Three-index conditions on a few orbitals: chlorobenzene (C₆H₅Cl), (8e, 8o)

The model geometry is planar C2v, with these bond lengths in Å: C1–Cl 1.73; C1–C2, C1–C6 1.39; C2–C3, C5–C6 1.38; C3–C4, C4–C5 1.38; C2–H1, C6–H5 1.08; C3–H2, C5–H4 1.08; C4–H3 1.08. Angles: C6–C1–C2 121°, C3–C2–C1 119°, H1–C2–C1 120°, H2–C3–C2 119°. H is the Coulomb Hamiltonian of 8 electrons in the 8 natural orbitals of a ¹A₁ CASSCF/6-31G solution, with 25 inner orbitals (14 a₁, 2 b₁, 9 b₂) kept full. This finite model is defined by its integrals in double precision, and its lower bounds say nothing about the continuum.

Orbitals (C2v labels; main atomic weights):
1 (a₁): σ(C1–Cl); Cl 3p 60%, C1 2p 27%
2 (b₁): π(C–C); C1/C2/C6 2p 48%, C3/C5 2p 34%
3 (a₂): π(C2–C3, C5–C6); C2/C6 2p 51%, C3/C5 2p 49%
4 (b₁): π(C–C); C1 2p 35%, C4 2p 32%, C2/C6 2p 17%
5 (b₁): π*(C–C); C1 2p 33%, C4 2p 32%, C2/C6 2p 19%
6 (a₂): π*(C2–C3, C5–C6); C3/C5 2p 51%, C2/C6 2p 49%
7 (b₁): π*(C–C); C3/C5 2p 35%, C2/C6 2p 32%, C4 2p 18%
8 (a₁): σ*(C1–Cl); Cl 3p 37%, C1 2p 36%

The determinant Φ with occupations |22220000⟩ lies at −689.4966 hartree. E is H's lowest singlet eigenvalue, in millihartree (mEh) from there, and −E will be called the correlation energy. On which orbitals must T1 and T2′ be imposed to mend the DQG lower bound?

Energy bounds are rounded outwards (lower ones down, upper ones up). The gaps and percentages that follow come from the printed numbers.

⟨H⟩ is linear in the one- and two-electron density matrices (the moments), so its minimum under conditions that every state obeys is a lower bound, here certified in interval arithmetic. The minimizing moments are called the optimum. With annihilators a, occupations n = a†a and their total N, ⟨B†B⟩ ≥ 0 for any linear combination B of monomials aa (D), a†a† (Q) or a†a (G). For aaa (T1) or a†aa (T2), the three-electron terms cancel in ⟨B†B + BB†⟩ ≥ 0. T2′ is ⟨B†B + CC†⟩ ≥ 0, where C is of type a†aa and B adds single annihilators to it. The moments are spin-invariant, and obey the sum rules ⟨X(N − 8)⟩ = ⟨XS_z⟩ = 0 for X = 1 or a†a.

Full CI (492 ¹A₁ functions) gives a state Ψ with the leading weights |22220000⟩ 0.870, |22111100⟩ 0.031, |22202000⟩ 0.022, |22020200⟩ 0.022, |21211010⟩ 0.013, |21120110⟩ 0.013 and occupations 1.972, 1.959, 1.900, 1.896, 0.104, 0.101, 0.039, 0.028. Ψ proves E ≤ −98.777 and is numerically exact, so a lower bound's gap to that is its own slack. DQG gives E ≥ −115.21 in 0.1 s, a gap of 16.433 mEh, or 17% of the correlation energy.

Restricted to k orbitals, T1 and T2′ are matrices with one row for each operator, or k(2k² − k + 1) spin-adapted rows. The DQG optimum, with (uncertified) occupations 1.968, 1.948, 1.889, 1.886, 0.115, 0.112, 0.050, 0.032, violates them by over 10⁻⁵ on 12 of the 28 pairs, 54 of the 56 triples and 70 of the 70 quadruples of orbitals. An eigenvalue is the least value of a condition's mean square over B with coefficients of norm 1. Each line below adds the conditions on one of the most violated sets to DQG, or on all sets of a size at once, as separate matrices.
orbitals | rows | lowest eigenvalue | E ≥ | DQG gap closed
{1,6} | 14 | −0.0057 | −115.16 | 0.3%
{3,8} | 14 | −0.0055 | −115.16 | 0.3%
{2,3,5} | 48 | −0.011 | −114.59 | 3.8%
{4,6,7} | 48 | −0.011 | −114.60 | 3.7%
{3,5,7} | 48 | −0.010 | −114.72 | 3.0%
{2,3,6,7} | 116 | −0.016 | −113.35 | 11%
{2,4,5,7} | 116 | −0.015 | −113.24 | 12%
{3,4,5,6} | 116 | −0.013 | −114.31 | 5.5%
{2,3,5,7} | 116 | −0.012 | −114.02 | 7.2%
all pairs | 392 | – | −114.83 | 2.3%
all triples | 2688 | – | −112.82 | 15%
all quadruples | 8120 | – | −109.32 | 36%

Now grow the best of those quadruples, 2, 4 [π(C–C)] and 5, 7 [π*(C–C)], by adding each time the orbital that exposes the lowest eigenvalue. The DQG optimum violates T1 on the set. Take B₁ = a₇↓a₇↑a₅↑, B₂ = a₅↑a₂↓a₂↑ and B₃ = a₅↑a₄↓a₄↑ (braces are anticommutators).
rounded mean of | Ψ | DQG
{B₁†, B₁} = n₅↑n₇↑n₇↓ + (1−n₅↑)(1−n₇↑)(1−n₇↓) = 1 − n₅↑ − n₇↑ − n₇↓ + n₅↑n₇↑ + n₅↑n₇↓ + n₇↑n₇↓ | 0.9224 | 0.9324
{B₂†, B₂} = n₂↑n₂↓n₅↑ + (1−n₂↑)(1−n₂↓)(1−n₅↑) | 0.0451 | 0.0383
{B₃†, B₃} = n₄↑n₄↓n₅↑ + (1−n₄↑)(1−n₄↓)(1−n₅↑) | 0.0056 | 0.0048
{B₁†, B₂} = [n₅↑ + (1−n₅↑)]a†₇↑a†₇↓a₂↓a₂↑ = a†₇↑a†₇↓a₂↓a₂↑ | −0.0438 | −0.0168
{B₁†, B₃} = [n₅↑ + (1−n₅↑)]a†₇↑a†₇↓a₄↓a₄↑ = a†₇↑a†₇↓a₄↓a₄↑ | −0.0340 | −0.0669
{B₂†, B₃} = [n₅↑ + (1−n₅↑)]a†₂↑a†₂↓a₄↓a₄↑ = a†₂↑a†₂↓a₄↓a₄↑ | 0.0089 | 0.0151
For B = B₁ − 3B₂ + 9B₃, the last column gives ⟨B†B + BB†⟩ = 0.9324 + 9×0.0383 + 81×0.0048 + 6×0.0168 − 18×0.0669 − 54×0.0151 = −0.2529, against 0.9521 in Ψ.
The DQG optimum violates T2′ on the set. Take B₁ = n₂↑a₇↑, B₂ = n₂↓a₇↑, B₃ = a†₅↑a₄↑a₂↑ and B₄ = a†₂↓a₇↓a₂↑, with {B₂†, B₃} = 0.
rounded mean of | Ψ | DQG
{B₁†, B₁} = n₂↑n₇↑ + n₂↑(1−n₇↑) = n₂↑ | 0.9794 | 0.9741
{B₂†, B₂} = n₂↓n₇↑ + n₂↓(1−n₇↑) | 0.9794 | 0.9741
{B₃†, B₃} = n₂↑n₄↑(1−n₅↑) + (1−n₂↑)(1−n₄↑)n₅↑ | 0.9192 | 0.9275
{B₄†, B₄} = n₂↑(1−n₂↓)n₇↓ + (1−n₂↑)n₂↓(1−n₇↓) | 0.0113 | 0.0059
{B₁†, B₂} = n₂↑n₂↓n₇↑ + n₂↑n₂↓(1−n₇↑) = n₂↑n₂↓ | 0.9645 | 0.9625
{B₁†, B₃} = −a†₅↑a₄↑a₂↑a†₂↑a†₇↑a₂↑ = a†₅↑a†₇↑a₄↑a₂↑ | −0.0195 | −0.0171
{B₁†, B₄} = −a†₂↓a₇↓a₂↑a†₂↑a†₇↑a₂↑ = a†₂↓a†₇↑a₇↓a₂↑ | 0.0036 | 0.0056
{B₂†, B₄} = −a†₂↓a†₇↑a₂↓a†₂↓a₇↓a₂↑ = −a†₂↓a†₇↑a₇↓a₂↑ | −0.0036 | −0.0056
{B₃†, B₄} = −[n₂↑ + (1−n₂↑)]a†₂↓a†₄↑a₇↓a₅↑ = −a†₂↓a†₄↑a₇↓a₅↑ | −0.0465 | −0.0598
For B = 5B₁ − 5B₂ − B₃ − 12B₄, the last column gives ⟨B†B + BB†⟩ = 25×0.9741 + 25×0.9741 + 0.9275 + 144×0.0059 − 50×0.9625 + 10×0.0171 − 120×0.0056 − 120×0.0056 − 24×0.0598 = −0.2511, against 1.5064 in Ψ. With 116 rows on {2,4,5,7} (0.1 s), E ≥ −113.24: 12% of the DQG gap is closed.

Adding orbital 1, 3, 6 or 8 would expose an eigenvalue of −0.0073, −0.0092, −0.0082 or −0.0057, so 3 [π(C2–C3, C5–C6)] is next. The previous optimum violates T1 on the enlarged set. Take B₁ = a₇↑a₃↓a₃↑, B₂ = a₅↑a₄↑a₂↓ and B₃ = a₇↑a₂↓a₂↑, with {B₁†, B₂} = 0.
rounded mean of | Ψ | optimum
{B₁†, B₁} = n₃↑n₃↓n₇↑ + (1−n₃↑)(1−n₃↓)(1−n₇↑) = 1 − n₃↑ − n₃↓ − n₇↑ + n₃↑n₃↓ + n₃↑n₇↑ + n₃↓n₇↑ | 0.03470 | 0.02971
{B₂†, B₂} = n₂↓n₄↑n₅↑ + (1−n₂↓)(1−n₄↑)(1−n₅↑) | 0.02026 | 0.02141
{B₃†, B₃} = n₂↑n₂↓n₇↑ + (1−n₂↑)(1−n₂↓)(1−n₇↑) | 0.00653 | 0.00867
{B₁†, B₃} = [n₇↑ + (1−n₇↑)]a†₃↑a†₃↓a₂↓a₂↑ = a†₃↑a†₃↓a₂↓a₂↑ | 0.00885 | 0.01374
{B₂†, B₃} = −[n₂↓ + (1−n₂↓)]a†₄↑a†₅↑a₇↑a₂↑ = −a†₄↑a†₅↑a₇↑a₂↑ | 0.00517 | 0.00794
For B = 2B₁ + 2B₂ − 5B₃, the last column gives ⟨B†B + BB†⟩ = 4×0.02971 + 4×0.02141 + 25×0.00867 − 20×0.01374 − 20×0.00794 = −0.01237, against 0.10269 in Ψ.
The previous optimum violates T2′ on the enlarged set. Take B₁ = a†₂↓a₅↑a₃↑ and B₂ = a†₃↓a₅↑a₂↑.
rounded mean of | Ψ | optimum
{B₁†, B₁} = (1−n₂↓)n₃↑n₅↑ + n₂↓(1−n₃↑)(1−n₅↑) = n₂↓ − n₂↓n₃↑ − n₂↓n₅↑ + n₃↑n₅↑ | 0.029 | 0.026
{B₂†, B₂} = n₂↑(1−n₃↓)n₅↑ + (1−n₂↑)n₃↓(1−n₅↑) | 0.009 | 0.002
{B₁†, B₂} = −[n₅↑ + (1−n₅↑)]a†₃↑a†₃↓a₂↓a₂↑ = −a†₃↑a†₃↓a₂↓a₂↑ | −0.009 | −0.014
In the last column the cross term's size exceeds the Cauchy–Schwarz limit √(0.026×0.002) = 0.007. For B = B₁ + 2B₂, ⟨B†B + BB†⟩ = 0.026 + 4×0.002 − 4×0.014 = −0.022, against 0.029 in Ψ. With 230 rows on {2,3,4,5,7} (0.2 s), E ≥ −111.02: 25% of the DQG gap is closed.

Adding orbital 1, 6 or 8 would expose an eigenvalue of −0.0072, −0.016 or −0.0069, so 6 [π*(C2–C3, C5–C6)] is next. The previous optimum violates T1 on the enlarged set. Take B₁ = a₅↓a₅↑a₃↑ and B₂ = a₆↓a₆↑a₃↑.
rounded mean of | Ψ | optimum
{B₁†, B₁} = n₃↑n₅↑n₅↓ + (1−n₃↑)(1−n₅↑)(1−n₅↓) = 1 − n₃↑ − n₅↑ − n₅↓ + n₃↑n₅↑ + n₃↑n₅↓ + n₅↑n₅↓ | 0.0547 | 0.0478
{B₂†, B₂} = n₃↑n₆↑n₆↓ + (1−n₃↑)(1−n₆↑)(1−n₆↓) | 0.0051 | 0.0016
{B₁†, B₂} = [n₃↑ + (1−n₃↑)]a†₅↑a†₅↓a₆↓a₆↑ = a†₅↑a†₅↓a₆↓a₆↑ | 0.0106 | 0.0154
In the last column the cross term's size exceeds the Cauchy–Schwarz limit √(0.0478×0.0016) = 0.0087. For B = B₁ − 3B₂, ⟨B†B + BB†⟩ = 0.0478 + 9×0.0016 − 6×0.0154 = −0.0302, against 0.0370 in Ψ.
The previous optimum violates T2′ on the enlarged set. Take B₁ = a†₆↓a₅↑a₂↑, B₂ = a†₇↓a₆↑a₄↑ and B₃ = a†₆↓a₇↑a₄↑, with {B₁†, B₂} = 0.
rounded mean of | Ψ | optimum
{B₁†, B₁} = n₂↑n₅↑(1−n₆↓) + (1−n₂↑)(1−n₅↑)n₆↓ = n₆↓ + n₂↑n₅↑ − n₂↑n₆↓ − n₅↑n₆↓ | 0.0369 | 0.0370
{B₂†, B₂} = n₄↑n₆↑(1−n₇↓) + (1−n₄↑)(1−n₆↑)n₇↓ | 0.0286 | 0.0260
{B₃†, B₃} = n₄↑(1−n₆↓)n₇↑ + (1−n₄↑)n₆↓(1−n₇↑) | 0.0083 | 0.0055
{B₁†, B₃} = [(1−n₆↓) + n₆↓]a†₂↑a†₅↑a₇↑a₄↑ = a†₂↑a†₅↑a₇↑a₄↑ | −0.0118 | −0.0122
{B₂†, B₃} = −[n₄↑ + (1−n₄↑)]a†₆↑a†₆↓a₇↓a₇↑ = −a†₆↑a†₆↓a₇↓a₇↑ | −0.0078 | −0.0122
For B = B₁ + B₂ + 2B₃, the last column gives ⟨B†B + BB†⟩ = 0.0370 + 0.0260 + 4×0.0055 − 4×0.0122 − 4×0.0122 = −0.0126, against 0.0203 in Ψ. With 402 rows on {2,3,4,5,6,7} (0.5 s), E ≥ −103.74: 70% of the DQG gap is closed.

Adding orbital 1 or 8 would expose an eigenvalue of −0.0061 or −0.0084, so 8 [σ*(C1–Cl)] is next. With 644 rows on {2,3,4,5,6,7,8} (0.7 s), E ≥ −102.42: 78% of the DQG gap is closed.

Orbital 1 [σ(C1–Cl)] comes last. With 968 rows on {1,2,3,4,5,6,7,8} (1.4 s), E ≥ −99.518: 95% of the DQG gap is closed, and 0.741 mEh (0.75% of the correlation energy) is left.

Leaving one orbital out loses part of the full gain, from DQG to T1 and T2′ on all orbitals:
orbital | occupation in Ψ | E ≥ | share of the full gain lost
1 [σ(C1–Cl)] | 1.972 | −102.42 | 18%
2 [π(C–C)] | 1.959 | −108.67 | 58%
3 [π(C2–C3, C5–C6)] | 1.900 | −106.71 | 46%
4 [π(C–C)] | 1.896 | −108.68 | 58%
5 [π*(C–C)] | 0.104 | −108.59 | 58%
6 [π*(C2–C3, C5–C6)] | 0.101 | −106.66 | 46%
7 [π*(C–C)] | 0.039 | −108.75 | 59%
8 [σ*(C1–Cl)] | 0.028 | −102.41 | 18%

So 6 of the 8 orbitals, with 42% of the rows, bring 73% of what all 8 gain.